Proving Temple's hypothesis for ¹Σ⁺, ³Σ⁺ and ³Π in LiHe₂H⁶⁺ (line with spacings R, 2R/3 and R, R = 1.25 bohr)

Two electrons move in the continuum around fixed nuclei: Li, H, He(1) and He(2) lie on a line in that order, with spacings R, 2R/3 and R, where R = 1.25. In atomic units Ĥ = h₁ + h₂ + 1/r₁₂, with h = −∇²/2 − 3/r_Li − 1/r_H − 2/r_He(1) − 2/r_He(2). Energies omit the nuclear repulsion, 2/0.8333 + 3/1.25 + 4/1.25 + 2/2.0833 + 6/2.0833 + 6/3.3333 ≈ 13.640. The point group is C∞v, of whose rotations about the z axis only multiples of 45° are used to sort the states. In each of the sectors ¹Σ⁺ (totally symmetric), ³Σ⁺ and ³Π (transforming like x), the levels are E₀ ≤ E₁ ≤ …, with each multiplet counted once. How much repulsion must a bound on E₁ keep for Temple's inequality to bound E₀?

Bounds are rounded outwards (lower ones and ρ down, upper ones up). Gaps and widths come from the printed numbers, and the gaps are rounded up.

For a normalized ψ of K symmetrized correlated Gaussians, λ = ⟨Ĥ⟩ is an upper bound and r = (Ĥ − λ)ψ is the residual. If λ < ρ ≤ E₁, then (Ĥ − E₀)(Ĥ − ρ) ≥ 0, which gives Temple's E₀ ≥ λ − ‖r‖²/(ρ − λ). Even with half its kinetic energy, h is certified to stay above −14. So with T the electrons' kinetic energy and any s > 0, Ĥ + c ≥ (T + s)/2 for c = 28 + s/2. Dividing the product by Ĥ + c discounts the residual's short wavelengths, and gives the weighted bound E₀ ≥ λ − μ(ρ + c)/(ρ − λ) for a certified μ ≥ 2⟨r|(T + s)⁻¹|r⟩. Both norms are rounded up far enough to cover the rounding of λ.

The states of h below −1.56 are counted by the eigenvalues above 1 of its Birman–Schwinger kernel. Expanding that in 2024 Sturmians, with a bound on the rest, shows that eigenvalue number 27 is at most 0.988, so there are only 26: 10×σ + 5×π + 2×δ + φ. Gaussian orbitals |i⟩ approximate those, and 4×σ + 2×π more, marked °, allow for correlation. Bounds on their residuals prove h ≥ Σ eᵢ|i⟩⟨i| − 1.56(1 − P), where P projects on all 34. These are the main ones used below, with their radius about the centre of charge, their mean inverse distance from each kind of centre (which shows where they sit) and their e:

orbital | √⟨r²⟩ | ⟨1/r_Li⟩ | ⟨1/r_H⟩ | ⟨1/r_He(1)⟩ | ⟨1/r_He(2)⟩ | e
1σ | 1.50 | 2.79 | 0.93 | 0.57 | 0.33 | −6.950
2σ | 1.04 | 0.67 | 1.19 | 1.99 | 0.86 | −6.218
3σ | 1.66 | 0.52 | 0.92 | 0.91 | 1.70 | −4.821
4σ | 1.51 | 0.84 | 1.08 | 1.17 | 0.88 | −3.701
1π | 1.5 | 0.62 | 0.82 | 0.78 | 0.50 | −3.607
2π | 1.9 | 0.67 | 0.61 | 0.63 | 0.54 | −2.993
5σ | 2.1 | 0.62 | 0.67 | 0.55 | 0.42 | −2.917
6σ | 2.5 | 0.67 | 0.51 | 0.50 | 0.46 | −2.573
3π | 2.4 | 0.49 | 0.55 | 0.55 | 0.56 | −2.261
5π | 3.4 | 0.40 | 0.40 | 0.40 | 0.34 | −1.734
7π° | 2.3 | 1.26 | 0.66 | 0.46 | 0.32 | −0.984

Without repulsion a configuration has its bare energy, the sum of its e. A state with an electron outside P is only known to lie above −6.950 − 1.56 = −8.510, a ceiling on every bound from these orbitals. Bazley's projection restores part of the repulsion: by Cauchy–Schwarz, 1/r₁₂ is at least the operator that is (Q r₁₂ Q)⁻¹ on a set Q of configurations and 0 elsewhere, so that replacement lowers every level. A bound is set either by an eigenvalue of the matrix inside Q or by something left outside. Q starts from the lowest two configurations. Each later step adds the lowest one outside if that holds the bound down, and otherwise the one that gains most at that step. The first few give a certificate: with their bare energies D on a diagonal and a rounded matrix M ≥ Q r₁₂ Q, completing squares in D + M⁻¹ − x leaves as many negative ones as there are eigenvalues below x. That is done with the exact M⁻¹ and shown rounded, without terms under 0.0005, and rounding M and x can leave it a little below the table's row for the same configurations. The conclusions use each table's last row, and not these short certificates. Each table also shows how far below λ the two bounds on E₀ fall with that ρ, rounded up.

¹Σ⁺ has 14·15/2 (σ⊗σ) + 7·8/2 (π⊗π) + 2·3/2 (δ⊗δ) + 1·2/2 (φ⊗φ) = 137 configurations. With K = 256 (50 s), λ = −12.756786, ‖r‖² = 0.637, s = 5, c = 30.5 and μ = 2.62×10⁻⁵.

added to Q | its bare energy | ρ set by | ρ | ρ − λ | Temple gap | weighted gap
nothing |  | 1σ 2σ | −13.168 | −0.411214 | no bound | no bound
(1σ)² | −6.950 − 6.950 = −13.900 | Q's matrix | −12.723 | 0.033786 | 18.9 | 0.013786
1σ 2σ | −6.950 − 6.218 = −13.168 | (2σ)² | −12.436 | 0.320786 | 1.99 | 0.001476
(2σ)² | −6.218 − 6.218 = −12.436 | Q's matrix | −12.387 | 0.369786 | 1.73 | 0.001284
1σ 3σ | −6.950 − 4.821 = −11.771 | Q's matrix | −12.359 | 0.397786 | 1.61 | 0.001195
1σ 4σ | −6.950 − 3.701 = −10.651 | Q's matrix | −12.343 | 0.413786 | 1.54 | 0.001150
1σ 6σ | −6.950 − 2.573 = −9.523 | Q's matrix | −12.330 | 0.426786 | 1.50 | 0.001116
all 137 |  | Q's matrix | −12.220 | 0.536786 | 1.19 | 0.000893

In this order it takes one configuration to lift ρ above λ. For the first three, with x = −12.389:

rows of M | rows of M⁻¹, to four decimals | diagonal of D + M⁻¹ − x
0.851  −0.340  0.118 | 1.2708  0.2165  −0.0665 | −0.2402
−0.340  1.892  −0.338 | 0.2165  0.5946  0.1520 | −0.1844
0.118  −0.338  1.154 | −0.0665  0.1520  0.9179 | 0.8709

The quadratic form is about 0.871(v₃ − 0.076v₁ + 0.175v₂)² − 0.245(v₁ − 0.930v₂)² + 0.0012v₂². Outside Q nothing is below 1σ 3σ at −11.771, so E₁ ≥ −12.389, against the table's −12.387.

³Σ⁺ has 14·13/2 (σ⊗σ) + 7·6/2 (π⊗π) + 2·1/2 (δ⊗δ) = 113 configurations. With K = 256 (57 s), λ = −12.653062, ‖r‖² = 0.423, s = 5, c = 30.5 and μ = 1.15×10⁻⁵.

added to Q | its bare energy | ρ set by | ρ | ρ − λ | Temple gap | weighted gap
nothing |  | 1σ 3σ | −11.771 | 0.882062 | 0.480 | 0.000245
1σ 2σ | −6.950 − 6.218 = −13.168 | 1σ 3σ | −11.771 | 0.882062 | 0.480 | 0.000245
1σ 3σ | −6.950 − 4.821 = −11.771 | Q's matrix | −11.374 | 1.279062 | 0.331 | 0.000172
1σ 4σ | −6.950 − 3.701 = −10.651 | Q's matrix | −11.352 | 1.301062 | 0.326 | 0.000170
2σ 4σ | −6.218 − 3.701 = −9.919 | Q's matrix | −11.350 | 1.303062 | 0.325 | 0.000170
1σ 5σ | −6.950 − 2.917 = −9.867 | Q's matrix | −11.348 | 1.305062 | 0.325 | 0.000169
2σ 3σ | −6.218 − 4.821 = −11.039 | Q's matrix | −11.347 | 1.306062 | 0.324 | 0.000169
all 113 |  | Q's matrix | −11.336 | 1.317062 | 0.322 | 0.000168

Dropping the repulsion already gives ρ > λ. For the first three, with x = −11.352:

rows of M | rows of M⁻¹, to four decimals | diagonal of D + M⁻¹ − x
2.129  −0.461  −0.026 | 0.4908  0.0951  0.0389 | −1.3252
−0.461  2.655  −0.677 | 0.0951  0.4309  0.1481 | 0.0119
−0.026  −0.677  1.986 | 0.0389  0.1481  0.5545 | 1.2555

The quadratic form is about −1.325(v₁ − 0.072v₂ − 0.029v₃)² + 1.257(v₃ + 0.120v₂)² + 0.0006v₂². Outside Q nothing is below 2σ 3σ at −11.039, so E₁ ≥ −11.352.

³Π has 14·7 (σ⊗π) + 7·2 (π⊗δ) + 2·1 (δ⊗φ) = 114 configurations. With K = 256 (90 s), λ = −10.00243, ‖r‖² = 0.836, s = 10, c = 33 and μ = 5.78×10⁻⁵. This ψ also reaches ³Φ, which Bazley's bound puts above −8.510.

added to Q | its bare energy | ρ set by | ρ | ρ − λ | Temple gap | weighted gap
nothing |  | 1σ 2π | −9.943 | 0.05943 | 14.1 | 0.02243
1σ 1π | −6.950 − 3.607 = −10.557 | 1σ 2π | −9.943 | 0.05943 | 14.1 | 0.02243
1σ 2π | −6.950 − 2.993 = −9.943 | 2σ 1π | −9.825 | 0.17743 | 4.72 | 0.00755
2σ 1π | −6.218 − 3.607 = −9.825 | Q's matrix | −9.431 | 0.57143 | 1.47 | 0.00239
1σ 3π | −6.950 − 2.261 = −9.211 | Q's matrix | −9.423 | 0.57943 | 1.45 | 0.00236
1σ 5π | −6.950 − 1.734 = −8.684 | Q's matrix | −9.416 | 0.58643 | 1.43 | 0.00233
1σ 7π° | −6.950 − 0.984 = −7.934 | Q's matrix | −9.409 | 0.59343 | 1.41 | 0.00230
all 114 |  | Q's matrix | −9.384 | 0.61843 | 1.36 | 0.00221

Dropping the repulsion already gives ρ > λ. For the first three, with x = −9.432:

rows of M | rows of M⁻¹, to four decimals | diagonal of D + M⁻¹ − x
1.968  −0.495  0.054 | 0.5393  0.1234  −0.0058 | −0.5857
−0.495  2.157  −0.152 | 0.1234  0.4946  0.0384 | −0.0164
0.054  −0.152  1.784 | −0.0058  0.0384  0.5640 | 0.1710

The quadratic form is about −0.586(v₁ − 0.211v₂ + 0.010v₃)² + 0.171(v₃ + 0.217v₂)² + 0.0015v₂². Outside Q nothing is below 1σ 3π at −9.211, so E₁ ≥ −9.432, against the table's −9.431.

Below, E₀ is enclosed by λ and the smallest gap. Separate Ritz calculations bound E₁ from above. The width of E₀'s enclosure is given relative to the ionization energy (the ion's ground energy, from a separate trial function, less this level's upper bound: −6.943 + 12.756 = 5.813 for ¹Σ⁺, −6.943 + 12.653 = 5.710 for ³Σ⁺, −6.943 + 10.002 = 3.059 for ³Π).

sector | leading configurations of E₀ → E₁ (uncertified) | E₀ | width | E₁ | E₁ − E₀
¹Σ⁺ | 1σ 2σ (61%) → (1σ)² (58%) | [−12.757679, −12.756786] | 0.015% | [−12.22, −12.073] | [0.536, 0.685]
³Σ⁺ | 1σ 2σ (99%) → 1σ 3σ (97%) | [−12.653230, −12.653062] | 0.0029% | [−11.336, −11.321] | [1.317, 1.333]
³Π | 1σ 1π (93%) → 1σ 2π (83%) | [−10.00464, −10.00243] | 0.072% | [−9.384, −9.358] | [0.618, 0.647]

The second Ritz value of ψ's Gaussians, −9.353 in ³Π, is above E₁ and would be a false ρ. The lowest triplet is ³Σ⁺, as the same methods give ³Π ≥ −10.00464, ³Δ ≥ −8.878 and at least −8.510 in every other sector.